Glauber dynamics of a lattice gas on the centred square lattice

Every site of the centred square lattice (each corner site has 4 axial bonds and 4 diagonal bonds; each centre site has 4 diagonal bonds) has a particle (●) or none (○). A configuration's weight has a factor 2 per axial bond with both ends occupied, 1/2 per diagonal bond with both ends occupied, 3 per particle on corner sites and 1/4 per particle on centre sites. At rate 1 each site is redrawn given the rest. Bound the generator's least nonzero decay rate Δ, for all large periodic systems whose sides are multiples of 6 cells.

All bounds and ranges are rounded outwards (lower limits down, upper ones up). The percentage width comes from the printed bounds.

Dobrushin's bound. A one-site difference between two coupled copies heals at rate 1. It spreads to a neighbour no faster than its influence, the total variation by which it changes that neighbour's law. So Δ ≥ 1 − Σ influence. Throughout, outside neighbours are treated as independent, even if shared or adjacent, which only adds cases. A site's law, as one neighbour (the partner) changes, with one row for each value of its odds:
other neighbours | odds ●:○ without the partner | P(●) if the partner is ●, ○ | influence
corner site, axial bond (largest only):
axial ●●●, diagonal ●●●● | 3:2 | 3/4, 3/5 | 3/20
axial ●●●, diagonal ●●●○ | 3:1 | 6/7, 3/4 | 3/28
axial ●●○, diagonal ●●●● | 3:4 | 3/5, 3/7 | 6/35
axial ●○○, diagonal ●●●● | 3:8 | 3/7, 3/11 | 12/77
axial ○○○, diagonal ●●●● | 3:16 | 3/11, 3/19 | 24/209
corner site, diagonal bond (largest only):
axial ●●●●, diagonal ●●● | 6:1 | 3/4, 6/7 | 3/28
axial ●●●○, diagonal ●●● | 3:1 | 3/5, 3/4 | 3/20
axial ●●○○, diagonal ●●● | 3:2 | 3/7, 3/5 | 6/35
axial ●○○○, diagonal ●●● | 3:4 | 3/11, 3/7 | 12/77
axial ○○○○, diagonal ●●● | 3:8 | 3/19, 3/11 | 24/209
centre site, diagonal bond:
diagonal ●●● | 1:32 | 1/65, 1/33 | 32/2145
diagonal ●●○ | 1:16 | 1/33, 1/17 | 16/561
diagonal ●○○ | 1:8 | 1/17, 1/9 | 8/153
diagonal ○○○ | 1:4 | 1/9, 1/5 | 4/45
Here weighting corner and centre sites 11:8 multiplies each term by the neighbour's weight over the site's, and 1 − max(4·6/35 + (32/11)·4/45, (11/2)·6/35) gives Δ ≥ 0.0556.

Pairs. Minus the generator is a sum H of projectors hₓ = 1 − (conditional average over site x), which commute unless adjacent, so H² ≥ H + Σ{h,h′} over bonds. Also {h,h′} ≥ −c(th + h′/t) for any t > 0, with c the two sites' maximal correlation given the rest. The largest distinct values:
bond | their odds without each other | joint weights | c²
axial | 3:2, 3:4 | [[9,6], [3,4]] | 18²/(15·7·12·10) = 9/350
axial | 3:4, 3:4 | [[9,6], [6,8]] | 36²/(15·14·15·14) = 36/1225
axial | 3:4, 3:8 | [[9,12], [6,16]] | 72²/(21·22·15·28) = 72/2695
axial | 3:8, 3:8 | [[9,12], [12,32]] | 144²/(21·44·21·44) = 0.0243
diagonal | 3:1, 1:4 | [[3,24], [2,8]] | 24²/(27·10·5·32) = 1/75
diagonal | 3:2, 1:4 | [[3,24], [4,16]] | 48²/(27·20·7·40) = 8/525
diagonal | 3:4, 1:4 | [[3,24], [8,32]] | 96²/(27·40·11·56) = 16/1155
diagonal | 3:8, 1:4 | [[3,24], [16,64]] | 192²/(27·80·19·88) = 32/3135
So c ≤ 6/35 on axial bonds and 0.1235 on diagonal bonds. Then weighting corner and centre sites 19:10 multiplies each term by the neighbour's weight over the site's, and 1 − max(4·6/35 + (40/19)·0.1235, (38/5)·0.1235) gives Δ ≥ 19/350.

The coefficient of h may depend on the other sites, which h leaves alone. An exact check shows {h,h′} + ah + a′h′ ≥ 0 with these a, listed by the site's odds without its partner, for partner ●, ○:
corner site, axial bond: 3:2 → 0.25, 0.01; 6:1 → 0.13, −0.01; 12:1 → 0.09, −0.01; 24:1 → 0.08, −0.01; 3:4 → 0.4, 0.06; 3:8 → 0.69, 0.01; 3:16 → 2.11, 1.03; 3:1 → 0.16, −0.01
centre site, diagonal bond: 1:32 → 0.1, −0.01; 1:16 → 0.14, −0.01; 1:8 → 0.22, −0.02; 1:4 → 0.46, 0.1
corner site, diagonal bond: 6:1 → −0.14, 0.08; 12:1 → −0.09, 0.05; 24:1 → −0.08, 0.04; 48:1 → −0.06, 0.03; 3:1 → −0.19, 0.11; 3:2 → −0.27, 0.19; 3:4 → −0.43, 0.36; 3:8 → −0.92, 1.67
Over its bonds, a site's a add up, for example, to 4·0.13 + 2·0.05 − 2·0.08 = 0.46 amid axial ●●●●, diagonal ●●○○ (corner); 2·0.25 − 2·0.01 − 2·0.14 + 2·0.11 = 0.42 amid axial ●●○○, diagonal ●●○○ (corner); 2·0.13 − 2·0.01 + 4·0.05 = 0.44 amid axial ●●○○, diagonal ○○○○ (corner); 0.25 − 3·0.01 − 0.14 + 3·0.11 = 0.41 amid axial ●○○○, diagonal ●○○○ (corner); −3·0.01 + 0.16 + 4·0.08 = 0.45 amid axial ●○○○, diagonal ○○○○ (corner); −4·0.01 + 4·0.11 = 0.4 amid axial ○○○○, diagonal ○○○○ (corner); −2·0.01 + 2·0.22 = 0.42 amid diagonal ●●○○ (centre); −3·0.02 + 0.46 = 0.4 amid diagonal ●○○○ (centre). The largest possible sum is 0.46, so Δ ≥ 0.54.

Clusters. A semidefinite program shares the products in H² among the bonds and the connected sets of k sites, so that each set's Σb{h,h′} + Σah is ≥ 0 for every boundary. Then Δ ≥ 1 − Σa, summed over the sets that contain a site.
k | shapes | boundary cases | Δ ≥ (each a constant) | Δ ≥ (each a depends on the neighbours) | unknowns in the latter | seconds
2 | 2 | 68 | 0.0560 | 0.610 | 40 | 0.07
3 | 5 | 806 | 0.118 | 0.675 | 231 | 1
Without the positive products of non-neighbours, k = 3 gives 0.656.

Upper bound. Δ ≤ ⟨H²⟩/⟨H⟩ for any test function. Take Σεₓuₓ, with u = 1, 0 on ●, ○ and ε changing sign across diagonal bonds only. With dₓ = hₓuₓ, the ratio is 1 + 2Σ_bonds Re(ε*ε′)⟨dd′⟩/Σ_sites |ε|²⟨d²⟩. Each average lies between its extremes over all boundary conditions of a surrounding patch:
patch | ⟨d²⟩ corner | ⟨d²⟩ centre | ⟨dd′⟩ axial | ⟨dd′⟩ diagonal | Δ ≤
14 sites (0.08 s) | 0.023 to 0.0496 | 0.0165 to 0.025 | −0.00295 to −0.00052 | 0.00038 to 0.00169 | 0.932
20 sites (0.9 s) | 0.0231 to 0.0333 | 0.0165 to 0.0189 | −0.00129 to −0.00052 | 0.000383 to 0.000724 | 0.902
Per cell, the last is 1 + (−4·0.00052 − 8·0.000383)/(0.0333 + 0.0189). So 0.675 ≤ Δ ≤ 0.902, a width of 25% of the upper bound.